An off-centre donor in a parabolic dot

The confinement has ω_x = 0.1, ω_y = 0.1 and ω_z = 0.1. In effective atomic units and without spin, H = ½p² + 0.005x² + 0.005y² + 0.005(z − 1)² − 1/r. Enclose E, the lowest level with L_z = m = 0, in the 3D continuum.

Bounds, including intermediate ones, are rounded outwards (lower ones down, upper ones up), and each ε up to which W ≥ 0 is proved is rounded down. Gaps and percentages come from the printed numbers.

Expanded, H = H₀ − 1/r with H₀ = ½p² + 0.005ρ² + 0.005z² − 0.01z + 0.005, where ρ² = x² + y². Its transverse frequency is 0.1. Its spectrum in the sector starts at E₀ = 0.1 + 0.5·0.1 = 0.15.

Dropping the harmonic terms leaves the Coulomb level n = 1, so E ≥ −1/2. Giving 0.485p² to the attraction puts its level n = 1 at −0.5/0.97. Then H₀ − 0.485p² starts at 0.15·√0.03 ≥ 0.0259. Together, E ≥ −0.4896. From above, the trial function e^(−λr) with nℓ = 1s has ⟨H⟩ = 0.5λ² − λ + 0.005 + 0.015/λ², and λ = 1 gives E ≤ −0.48.

To prove E ≥ ε, show that H − ε has no negative eigenvalue. For a share t of the kinetic energy, write H − ε = [t(p² + λ²)/2 − 1/r] + W. The bracket is diagonal in the Sturmians, which are Coulomb functions with the common exponent λ and ⟨1/r⟩ = 1. Its entries are tλn − 1, with n = radial nodes + ℓ + 1, so only the first few are negative. If W ≥ 0, then W ≥ WP(PWP)⁻¹PW for any projector P (Aronszajn), and with P on a few Sturmians that leaves a finite matrix. For one function φ, with w = ⟨s, Wφ⟩ on each Sturmian s, the determinant changes sign, so that one negative eigenvalue is lifted, if ⟨φ, Wφ⟩ + Σw²/(tλn − 1) < 0. Sturmians left out of a table have w = 0.

Take t = 0.88, λ = 1.1 and ε = −0.4811. Then H₀ − 0.44p² starts at 0.15·√0.12 ≥ 0.051961. That is at least ε + tλ²/2 = 0.0513, so W ≥ 0. For the single Sturmian φ with nℓ = 1s,
  Wφ = [0.132/r − 0.1189 + 0.005ρ² + 0.005z² − 0.01z]φ.
The table has each operator's element between s and φ at λ = 1. By scaling, w is their sum with the weights −0.1189/1.1 ≈ −0.10809, 0.005/1.1³ ≈ 0.0037566, 0.005/1.1³ ≈ 0.0037566 and −0.01/1.1² ≈ −0.0082645, plus 0.132 for s = φ.
s (nℓ) | overlap | ρ² | z² | z | w | tλn − 1 | w²/(tλn − 1)
1s | 1 | 2 | 1 | 0 | 0.03518 | −0.032 | −0.03868
2s | −√2/2 | −3√2 | −3√2/2 | 0 | 0.05252 | 0.936 | 0.002947
2p | 0 | 0 | 0 | √2 | −0.01169 | 0.936 | 1.5e-4
3s | 0 | 2√3 | √3 | 0 | 0.01952 | 1.904 | 2.0e-4
3p | 0 | 0 | 0 | −√2/2 | 0.005844 | 1.904 | 1.8e-5
3d | 0 | −√6 | √6 | 0 | 0 | 1.904 | 0
4s | 0 | −1 | −1/2 | 0 | −0.005635 | 2.872 | 1.1e-5
4d | 0 | 1 | −1 | 0 | 0 | 2.872 | 0
The last column and ⟨φ, Wφ⟩ = 0.03518 add up to −1.7e-4 < 0. That lifts the bracket's only negative entry, so E ≥ −0.4811.

A mixture φ = Σ c·s does better, at t = 0.99, λ = 1 and ε = −0.481. Then H₀ − 0.495p² starts at 0.15·√0.01 ≥ 0.015000. That covers ε + tλ²/2 = 0.014. With ⟨X⟩ for ⟨s, Xφ⟩ at λ = 1,
  w = ⟨s, Wφ⟩ = 0.01·n·c − 0.014⟨1⟩ + 0.005⟨ρ²⟩ + 0.005⟨z²⟩ − 0.01⟨z⟩.
s (nℓ) | c | ⟨1⟩ | ⟨ρ²⟩ | ⟨z²⟩ | ⟨z⟩ | w | tλn − 1 | w²/(tλn − 1)
1s | 15 | 14.293 | 25.757 | 12.879 | 0 | 0.14308 | −0.01 | −2.0472
2s | 1 | −8.6066 | −49.640 | −24.820 | 0 | −0.23181 | 0.98 | 0.054833
2p | 0 | 0 | 0 | 0 | 18.213 | −0.18213 | 0.98 | 0.033848
3s | 0 | −1.2247 | 32.366 | 16.183 | 0 | 0.25989 | 1.97 | 0.034286
3p | 0 | 0 | 0 | 0 | −6.6066 | 0.066066 | 1.97 | 0.00222
4s | 0 | 0 | −2.2721 | −1.1360 | 0 | −0.017041 | 2.96 | 9.81e-5
4p | 0 | 0 | 0 | 0 | −1.5811 | 0.015811 | 2.96 | 8.45e-5
5s | 0 | 0 | −3.1623 | −1.5811 | 0 | −0.023717 | 3.95 | 1.42e-4
Here Σ cw = 1.914 and the last column sums to −1.922. Their total is negative, so E ≥ −0.481.

Now P takes all Sturmians with n ≤ N. The upper bound is Rayleigh–Ritz's in the same shells, with its own λ, and both are checked in interval arithmetic.
N | functions | λ | t | lower | upper | gap/binding | seconds, given λ
1 | 1 | 1.1 | 0.88 | −0.480952 | −0.48000 | 0.0015 | 0.02
2 | 3 | 0.9 | 0.99997 | −0.4808675 | −0.480840 | 4.4e-5 | 0.03
3 | 6 | 1 | 0.99 | −0.48086417 | −0.4808601 | 6.5e-6 | 0.03
5 | 15 | 1 | 0.99 | −0.480863633 | −0.480863582 | 8.1e-8 | 0.03
The binding energy obeys 0.630863582 ≤ E₀ − E ≤ 0.630863633, and relative gaps use its lower end. The earlier lower bounds fall short of the best upper one by 3.0% (free atom), 1.4% (shared kinetic energy), 0.037% (one-function projection) and 0.022% (mixture). For a host like ZnSe (mass 0.16, permittivity 9) the energy unit is 53.8 meV, so this level lies about 33.9 meV below E₀.

Perturbation theory from −1/2 adds 0.02 at first order, and −8.063e-4 (ℓ = 0) and −0.000225 (ℓ = 1) at second order. Its total, −0.481031, is below the best lower bound by 0.027% of the binding energy.

At N = 2 and λ = 0.9, a small t leaves more Sturmians with tλn < 1, and a large t makes W ≥ 0 fail sooner:
t | 1/(tλ) | W ≥ 0 is proved up to ε = | lower
0.1 | 11.1 | 0.1018 | none found
0.2 | 5.56 | 0.0531 | none found
0.5 | 2.22 | −0.0965 | −0.48097
0.99997 | 1.11 | −0.4042 | −0.4808675
0.99998 | 1.11 | −0.4044 | −0.4808675

The best Ritz function's moments (uncertified), with the first trial's in brackets, are ⟨1/r⟩ ≈ 1.03 (1.00), ⟨ρ²⟩ ≈ 1.83 (2.00), ⟨z²⟩ ≈ 0.920 (1.00) and ⟨z⟩ ≈ 0.0370 (0). The weights of ℓ = 0 and 1 are 0.99961 and 3.9e-4.

Other levels, bounded the same way:
sector | level | lower | upper | level − E ≥ | ≤
m = 1 | 1 | −0.03114 | −0.03113 | 0.44972 | 0.44974
m = 2 | 1 | 0.14424 | 0.14426 | 0.62510 | 0.62513

The sector's lowest level of H + gz is concave in g, and its slope is the mean ⟨z⟩. So the chords between lower bounds at ±g and E ≤ −0.480863582 enclose that mean.
g | lower at g | lower at −g | mean ≥ | ≤
0.003 | −0.480769414 | −0.480991302 | 0.031 | 0.043
0.0003 | −0.480852709 | −0.480874892 | 0.0362 | 0.0377
0.00003 | −0.480862526 | −0.480864744 | 0.0352 | 0.0388